Two unequal rooms joined by two doors

The hard box 0 < x < 16, 0 < y < 11 has a thin hard wall at x = 10, open for 1 < y < 4 and 7 < y < 9. Bound the lowest levels of the continuum −∇².

Bounds, including those on the lowest level's shift, are rounded outwards (lower ones down, upper ones up). Gaps, percentages and the shift come from the printed numbers.

Without the wall, the first levels are 377π²/30976 = 0.1201 and 185π²/7744 = 0.2358. With the doors shut, the first is 221π²/12100 = 0.18026302. At energy E, the mode sin qy with q = mπ/11 has κ = √(q² − E), and with unit value at the wall and zero at both ends, its slope drops there by D = κ(coth 10κ + coth 6κ).

Weinstein's method lowers the levels by relaxing ψ = 0 on the wall to the single condition ∫gψ dy = 0. Take g = 1 on (0, 0.75), 6 on (0.75, 1), 12 on (4, 4.25), 4 on (4.25, 6.75), 10 on (6.75, 7), 8 on (9, 9.25) and 1 on (9.25, 11), so that G = ∫g sin qy dy = [1 + 5 cos(3q/4) − 6 cos(q) + 12 cos(4q) − 8 cos(17q/4) + 6 cos(27q/4) − 10 cos(7q) + 8 cos(9q) − 7 cos(37q/4) − cos(11q)]/q. At E = 0.174:

m | κ | D | G | G²/D ≤
1 | 0.304028i | −3.0693 | 16.7687 | −91.61
2 | 0.3902 | 0.7880 | −1.328 | 2.24
3 | 0.7484 | 1.497 | −5.964 | 23.77
4 | 1.0635 | 2.127 | −1.854 | 1.62
5 | 1.3657 | 2.731 | 7.312 | 19.58
6 | 1.662 | 3.324 | 1.235 | 0.46
7 | 1.955 | 3.910 | 4.396 | 4.95
8 | 2.2464 | 4.493 | 2.916 | 1.90
9 | 2.5363 | 5.0726 | −5.0262 | 4.99
10 | 2.8254 | 5.651 | 2.3891 | 1.02

The later terms add at most 17.53, for a total of at most −13.55. A negative total means that the constraint removes the one level below E, so λ₁ ≥ 0.174. From above, let ψ solve −∇²ψ = Eψ in each room. Across the doors it is piecewise linear, with 0 at the ends and 4 at 1.5, 6 at 2.5, 5 at 3.5, 4 at 7.5, 4 at 8 and 4 at 8.5. Its transform is F = [−8 sin(q) + 6 sin(3q/2) + 3 sin(5q/2) + 9 sin(7q/2) − 10 sin(4q) − 8 sin(7q) + 8 sin(15q/2) + 8 sin(17q/2) − 8 sin(9q)]/q². At E = 0.176:

m | κ | D | F | F²D ≤
1 | 0.3073i | −4.559 | 12.810 | −748.1
2 | 0.38764 | 0.7831 | 5.932 | 27.6
3 | 0.7471 | 1.494 | 11.629 | 202.1
4 | 1.0626 | 2.125 | 3.466 | 25.6
5 | 1.365 | 2.730 | −7.981 | 173.9
6 | 1.6614 | 3.323 | −1.275 | 5.5
7 | 1.9547 | 3.909 | −4.407 | 76.0
8 | 2.246 | 4.492 | −2.399 | 25.9
9 | 2.536 | 5.072 | 3.217 | 52.5
10 | 2.825 | 5.650 | −1.782 | 18.0

The later terms add at most 108.8, for a total of at most −32.2. This has the sign of ∫|∇ψ|² − Eψ², so λ₁ ≤ 0.176. With several functions of each kind the sums become matrices, whose negative eigenvalues count the levels. The first row below starts afresh, with a constant g on each piece of wall and a single hat function in each door, and later rows subdivide these, most finely near the wall's tips.

functions g, ψ | λ₁ | λ₂ | λ₃ | λ₄ | λ₁'s gap/shift | time
3, 2 | 0.1737 to 0.1768 | 0.322 to 0.339 | 0.390 to 0.417 | 0.4548 to 0.4633 | 62% | 0.1 s
13, 10 | 0.17497 to 0.17552 | 0.3292 to 0.3319 | 0.4114 to 0.4131 | 0.4581 to 0.4596 | 11% | 0.2 s
25, 20 | 0.17516 to 0.17531 | 0.3301 to 0.3309 | 0.4120 to 0.4125 | 0.4586 to 0.4591 | 3.0% | 0.3 s
51, 42 | 0.175225 to 0.175238 | 0.3304 to 0.3306 | 0.4122 to 0.4123 | 0.4588 to 0.4589 | 0.26% | 0.7 s

The shift of λ₁ from the shut room is 0.005025 to 0.005039, and the table divides by the first. That is 8.4% of what removing the wall would give, with 45% of it open.